Nine particles with a power-law potential: the lowest level of each permutation symmetry

Nine particles of equal mass move in the three-dimensional continuum at zero total momentum, with H = Σpᵢ²/2m + Σv(rᵢⱼ) over 36 pairs and v(r) = √r. Units are ħ = m = 1. Functions of their positions are sorted by Young diagrams, from the symmetric [9] to the antisymmetric [1,1,1,1,1,1,1,1,1]. Bound the bottom E of the spectrum for each diagram with at most four rows. Which orderings follow?

Bounds and ranges are rounded outwards (lower ends down, upper ends up). Gaps come from the printed numbers.

Pairs. At zero total momentum H is the sum over pairs of ap² + v with a = 2/9 (Hall–Post), so an even pair is above that operator's lowest even level, and an odd pair above its lowest odd one. These are at least 1.357 and 1.702. On average, even pairs outnumber odd ones by the diagram's content, Σ(column − row).
Stars. H is also half the sum, over each choice of a central particle, of the others moving independently around it in ap² + v with a = 1/8 (Lévy-Leblond). They must fill its levels as if each column of the diagram were one kind of fermion. Let Fₙ be the sum of the lowest n states; labels such as 1p count the levels within a partial wave. A column of length n then contributes [(9 − n)Fₙ + nFₙ₋₁]/2. The lowest states are at or above 1.209 (1s) and 1.517 (1p ×3).
diagram | content | even, odd pairs | pairs: E ≥
[9] | 36 | 36, 0 | 48.85
[8,1] | 27 | 31.5, 4.5 | 50.40
[7,2] | 20 | 28, 8 | 51.61
[7,1,1] | 18 | 27, 9 | 51.95
[6,3] | 15 | 25.5, 10.5 | 52.47
[6,2,1] | 12 | 24, 12 | 52.99
[6,1,1,1] | 9 | 22.5, 13.5 | 53.50
[5,4] | 12 | 24, 12 | 52.99
[5,3,1] | 8 | 22, 14 | 53.68
[5,2,2] | 6 | 21, 15 | 54.02
[5,2,1,1] | 4 | 20, 16 | 54.37
[4,4,1] | 6 | 21, 15 | 54.02
[4,3,2] | 3 | 19.5, 16.5 | 54.54
[4,3,1,1] | 1 | 18.5, 17.5 | 54.88
[4,2,2,1] | −1 | 17.5, 18.5 | 55.23
[3,3,3] | 0 | 18, 18 | 55.06
[3,3,2,1] | −3 | 16.5, 19.5 | 55.57
[3,2,2,2] | −6 | 15, 21 | 56.09
Stars beat pairs for none of these; for [3,2,2,2] they give 5 F₄ + 4 F₃ + 4 F₁ ≥ 50.60.

Upper bounds come from one determinant for each column, a product that has exactly that symmetry because the columns fill nested sets of oscillator orbitals, the lowest being exp(−r²/2s), filled in the order x, y, z, xx, xy, xz, yy, …. With Q quanta, their internal kinetic energy is (Q + 12)/2s, and their potential energy is a sum of Talmi integrals Iₖ, the means of v in the densities r²ᵏ exp(−r²/2s). As v is concave in r², any tangent α + λr² lies above it, and that solvable problem bounds E from the same side (envelope theory). The gap to the best lower bound is relative to the trial state's kinetic energy.
diagram | Q | ⟨V⟩ | s | E ≤ | envelope: E ≤ | gap
[9] | 0 | 36I₀ | 0.611 | 49.08 | 51.70 | 2.3%
[8,1] | 1 | (63/2)I₀ + (9/2)I₁ | 0.641 | 50.70 | 53.38 | 3.0%
[7,2] | 2 | (111/4)I₀ + (15/2)I₁ + (3/4)I₂ | 0.67 | 52.25 | 54.98 | 6.1%
[7,1,1] | 2 | 27I₀ + 9I₁ | 0.669 | 52.29 | 54.98 | 3.2%
[6,3] | 3 | (99/4)I₀ + 9I₁ + (9/4)I₂ | 0.698 | 53.74 | 56.52 | 12%
[6,2,1] | 3 | (47/2)I₀ + (23/2)I₁ + I₂ | 0.697 | 53.81 | 56.52 | 7.6%
[6,1,1,1] | 3 | (45/2)I₀ + (27/2)I₁ | 0.696 | 53.87 | 56.52 | 3.4%
[5,4] | 4 | (45/2)I₀ + 9I₁ + (9/2)I₂ | 0.725 | 55.17 | 58.00 | 20%
[5,3,1] | 4 | (83/4)I₀ + (25/2)I₁ + (11/4)I₂ | 0.724 | 55.26 | 58.00 | 14%
[5,2,2] | 4 | 20I₀ + 14I₁ + 2I₂ | 0.723 | 55.31 | 58.00 | 12%
[5,2,1,1] | 4 | (77/4)I₀ + (31/2)I₁ + (5/4)I₂ | 0.723 | 55.35 | 58.00 | 8.9%
[4,4,1] | 5 | (75/4)I₀ + 12I₁ + (21/4)I₂ | 0.75 | 56.66 | 59.42 | 23%
[4,3,2] | 5 | (35/2)I₀ + (29/2)I₁ + 4I₂ | 0.749 | 56.73 | 59.42 | 19%
[4,3,1,1] | 5 | (67/4)I₀ + 16I₁ + (13/4)I₂ | 0.749 | 56.77 | 59.42 | 17%
[4,2,2,1] | 5 | 16I₀ + (35/2)I₁ + (5/2)I₂ | 0.748 | 56.82 | 59.42 | 14%
[3,3,3] | 6 | 15I₀ + 15I₁ + 6I₂ | 0.774 | 58.13 | 60.80 | 26%
[3,3,2,1] | 6 | (55/4)I₀ + (35/2)I₁ + (19/4)I₂ | 0.773 | 58.21 | 60.80 | 23%
[3,2,2,2] | 6 | (51/4)I₀ + (39/2)I₁ + (15/4)I₂ | 0.772 | 58.26 | 60.80 | 19%

What follows. The bounds order 97 of the 153 pairs of diagrams, through chains of these steps: [9] is below [8,1]; [8,1] is below [7,2] and [7,1,1]; [7,2] and [7,1,1] are below [6,3], [6,2,1], [6,1,1,1], [5,4] and [5,3,1]; [6,3], [6,2,1] and [6,1,1,1] are below [5,2,2], [5,2,1,1], [4,4,1], [4,3,2], [4,3,1,1], [4,2,2,1] and [3,3,3]; [5,4] is below [4,2,2,1], [3,3,2,1] and [3,2,2,2]; [5,3,1], [5,2,2] and [5,2,1,1] are below [3,3,2,1] and [3,2,2,2]. Among them are [7,1,1] < [6,3], [7,1,1] < [5,4] and [6,1,1,1] < [5,2,2], where neither diagram comes from the other by moving boxes downwards. The step from [9] to [8,1] costs between 1.32 and 1.85.